Charge transfer with three strictly correlated electrons on 8 sites of a simple cubic lattice

A finite lattice model has three electrons, at most two per site. The sites are A (0,0,0), B (0,1,0), C (1,1,0), D (0,0,1), E (0,1,1), F (1,1,1), G (1,2,1), H (0,1,2). The Coulomb pair energy 36/r is rounded to w = 36, 25, 21, 18, 16, 15 at squared distances r² = 1, 2, 3, 4, 5, 6. A pair on one site has w = 50. For 0 ≤ x ≤ 0.4 the mean occupations are ρ = A 0.35, B 0.4 − x, C 0.05 + x, D 1.35 − x, E 0.35, F 0.25, G x, H 0.25. A plan is a mixture of configurations (lists of occupied sites) with these means, and V(x) is the least mean repulsion of any plan.

The pair energies are
   A  B  C  D  E  F  G  H
A 50 36 25 36 25 21 15 16
B    50 36 25 36 25 21 18
C       50 21 25 36 25 16
D          50 36 25 16 25
E             50 36 25 36
F                50 36 25
G                   50 21
H                      50

Lower bounds. For a potential u on the sites, let c be the least of repulsion minus summed u over the 112 configurations. Averaging over a plan gives V(x) ≥ c + Σ u_i ρ_i(x), a line of slope u_C + u_G − u_B − u_D. Each u below is optimal at the stated x, and a configuration that attains c is in brackets.
1. At x = 0, u = (25, 18, 10, 43, 33, 18, 0, 11) has c = 97 − 101 = −4 (ADE) and Σuρ = 93.3 − 51x, so V ≥ 89.3 − 51x.
2. At x = 0.4, u = (10, 3, 5, 22, 20, 15, 0, 0) has c = 82 − 47 = 35 (ADF) and Σuρ = 45.4 − 20x, so V ≥ 80.4 − 20x.
3. Lines 1 and 2 cross at x ≈ 0.29, where u = (20, 11, 5, 35, 30, 15, 0, 10) has c = 97 − 85 = 12 (ADE) and Σuρ = 75.65 − 41x, so V ≥ 87.65 − 41x.
4. Lines 1 and 3 cross at x ≈ 0.17, where u = (20, 11, 5, 38, 33, 18, 0, 13) has c = 97 − 91 = 6 (ADE) and Σuρ = 82.25 − 44x, so V ≥ 88.25 − 44x.
5. Lines 2 and 3 cross at x ≈ 0.35, where u = (18, 11, 5, 33, 28, 15, 0, 8) has c = 82 − 66 = 16 (ADF) and Σuρ = 71.05 − 39x, so V ≥ 87.05 − 39x.

Upper bounds. At both ends, and wherever the highest line changes, a plan attains it:
x = 0: 0.3 ADE + 0.25 BDH + 0.2 DDF + 0.15 BDD + 0.05 ADF + 0.05 CDE costs 0.3·97 + 0.25·68 + 0.2·100 + 0.15·100 + 0.05·82 + 0.05·82 = 89.3.
Lines 1 and 4, x = 1.05/7 = 0.15: 0.25 BDH + 0.2 ADF + 0.2 CDE + 0.15 ADE + 0.15 DDG + 0.05 DDF costs 0.25·68 + 0.2·82 + 0.2·82 + 0.15·97 + 0.15·82 + 0.05·100 = 81.65.
Lines 4 and 3, x = 0.6/3 = 0.2: 0.25 ADF + 0.2 BDH + 0.2 CDE + 0.15 DDG + 0.1 ADE + 0.05 CDH + 0.05 DEG costs 0.25·82 + 0.2·68 + 0.2·82 + 0.15·82 + 0.1·97 + 0.05·62 + 0.05·77 = 79.45.
Lines 3 and 5, x = 0.6/2 = 0.3: 0.25 ADF + 0.2 CDE + 0.15 CDH + 0.15 DEG + 0.1 ADG + 0.1 BDH + 0.05 DDG costs 0.25·82 + 0.2·82 + 0.15·62 + 0.15·77 + 0.1·67 + 0.1·68 + 0.05·82 = 75.35.
Lines 5 and 2, x = 6.65/19 = 0.35: 0.25 CDH + 0.2 ADF + 0.2 DEG + 0.15 ADG + 0.15 CDE + 0.05 BDF costs 0.25·62 + 0.2·82 + 0.2·77 + 0.15·67 + 0.15·82 + 0.05·75 = 73.4.
x = 0.4: 0.25 ADF + 0.25 CDH + 0.2 DEG + 0.1 CDE + 0.1 CDG + 0.05 ADG + 0.05 AEG costs 0.25·82 + 0.25·62 + 0.2·77 + 0.1·82 + 0.1·62 + 0.05·67 + 0.05·65 = 72.4.
Mixing neighbouring plans attains it in between, so V is exact throughout. Its greatest sag below its end-to-end chord is 1.4, and relative to that the largest gap was 87% with 2 lines, 7.5% with 3 and 6.5% with 4.

At a kink two potentials are optimal, so their difference stops a combination of counts n from fluctuating:
x | slope | in every optimal plan
0.15 | −51 → −44 | 7n(H) + 5n(EFG) − 2n(B) = 5, and also n(ABCD) = 2
0.2 | −44 → −41 | n(ABCG) = 1
0.3 | −41 → −39 | n(BCFG) = 1
0.35 | −39 → −20 | 8n(CFG) − 3n(D) = 5
For any bias b between −39 and −20, V(x) − bx is least at x = 0.35.